Young-diagram inequalities for the SU(3) kagome strip

For each n ∈ ℤ, the sites aₙ, bₙ, cₙ, dₙ and fₙ have three states (colours), P swaps two sites, and

H = Σₙ [4 [P(aₙ, cₙ) + P(bₙ, cₙ) + P(cₙ, dₙ) + P(cₙ, fₙ) + P(aₙ, dₙ) + P(bₙ, fₙ)] + P(dₙ, aₙ₊₁) + P(fₙ, bₙ₊₁)].

Bound the ground-state energy per cell, e, in exact rationals.

Bounds and percentage ranges are rounded outwards (lower ends down, upper ends up), but values after ≈ are rounded to the nearest. The gap and percentages come from the printed bounds.

Averaged over n, let x = ⟨P(aₙ, cₙ) + P(bₙ, cₙ) + P(cₙ, dₙ) + P(cₙ, fₙ)⟩/4, y = ⟨P(aₙ, dₙ) + P(bₙ, fₙ)⟩/2 and z = ⟨P(dₙ, aₙ₊₁) + P(fₙ, bₙ₊₁)⟩/2, so that e = 16x + 8y + 2z. A block here is two groups of sites, with one coupling inside each and one between them. The sum P(A) of all swaps in a group equals Σ(column − row) over the boxes of its Young diagram, which has at most three rows and is written by row lengths. The swaps across are P(A; B) = P(A ∪ B) − P(A) − P(B), and α⊗β → γ gives the diagrams of A, B and A ∪ B. A block's lowest level, averaged over its images under the lattice's symmetries, is a linear inequality on the means, and a linear program combines these.

Single bonds give x ≥ −1, y ≥ −1 and z ≥ −1, so e ≥ −16 − 8 − 2 = −26. Such blocks of three gain nothing in x, y and z alone.

Blocks of four sites:
- P(a₁, b₁, d₁; c₁) is least for [21]⊗[1] → [211], at −2 − 0 = −2, so x ≥ −2/3 (the last optimum had −1).
- P(a₁, c₁, a₂; d₁) is least for [21]⊗[1] → [211], at −2 − 0 = −2, so x + y + z ≥ −2 (was −3).
Then e = 14x + 2(x + y + z) + 6y ≥ −28/3 − 4 − 6 = −58/3 ≈ −19.3333. An optimal point is x = −2/3, y = −1, z = −1/3.

Blocks of five sites:
- P(a₁, b₁, d₁, f₁; c₁) is least for [22]⊗[1] → [221], at −2 − 0 = −2, tied with [31]⊗[1] → [311], so x ≥ −1/2 (was −2/3).
Then e = 14x + 2(x + y + z) + 6y ≥ −7 − 4 − 6 = −17. An optimal point is x = −1/2, y = −1, z = −1/2. Such blocks of six gain nothing in x, y and z alone.

All two-group blocks of up to six among seven consecutive sites (ordered a₁, b₁, c₁, d₁, f₁, a₂, …), with 12 unknowns, stay at −17.

From above, take products of antisymmetrized blocks. A swap is −1 inside one, and between blocks its mean is the chance of equal colours. Periods of 1 and 2 cells were searched.
- Single sites, repeated every cell: give colour 1 to a₁, b₁, colour 2 to c₁ and colour 3 to d₁, f₁. Then x = 0, y = 0 and z = 0, so e ≤ 0.
- Pairs, repeated every two cells: antisymmetrize a₁d₁ in colours {1, 2}, b₁f₁ in colours {1, 2}, a₂d₂ in colours {1, 3} and b₂f₂ in colours {1, 3}; give colour 2 to c₂ and colour 3 to c₁. Then x = 0, y = −1 and z = 1/4, so e ≤ −15/2 = −7.5.
- Up to three sites, repeated every two cells: antisymmetrize a₁d₁ in colours {1, 2}, b₁c₁f₁ in a singlet, a₂d₂ in colours {1, 3} and b₂c₂f₂ in a singlet. Then x = (−4×1 + 4×1/3)/8 = −1/3, y = −1 and z = (2×1/4 + 2×1/3)/4 = 7/24, so e ≤ −51/4 = −12.75.

Numerically, weighted clusters of 9 sites certify e ≥ −16.147 (0.2 s for the best cluster tried), and a matrix-product state of bond dimension 32 certifies e ≤ −15.571 (3 s). The gap between the rational bounds −17 and −51/4 is 4.25, about 18% of the best upper bound's depth below the infinite-temperature energy of 26/3. By the numerical bounds, the rational lower bound's own error is 20 to 34% of that gap.

The matrix-product state has x = −0.498, y = −0.991 and z = 0.163 (uncertified). Its excess over −17, which includes its own error, is the sum of each inequality's slack times its multiplier:

inequality | slack | multiplier | product
x ≥ −1/2 | 0.002 | 14 | 0.028
x + y + z ≥ −2 | 0.674 | 2 | 1.348
y ≥ −1 | 0.009 | 6 | 0.054

These products, from the rounded means, add up to 1.430.

With coupling J on the z bonds, e = 16x + 8y + 2Jz. The inequalities above give:

J | optimal x, y, z | e ≥
0 to 4 | −1/2, −1, −1/2 | −16 − J
4 to 16 | −1/2, −1/2, −1 | −12 − 2J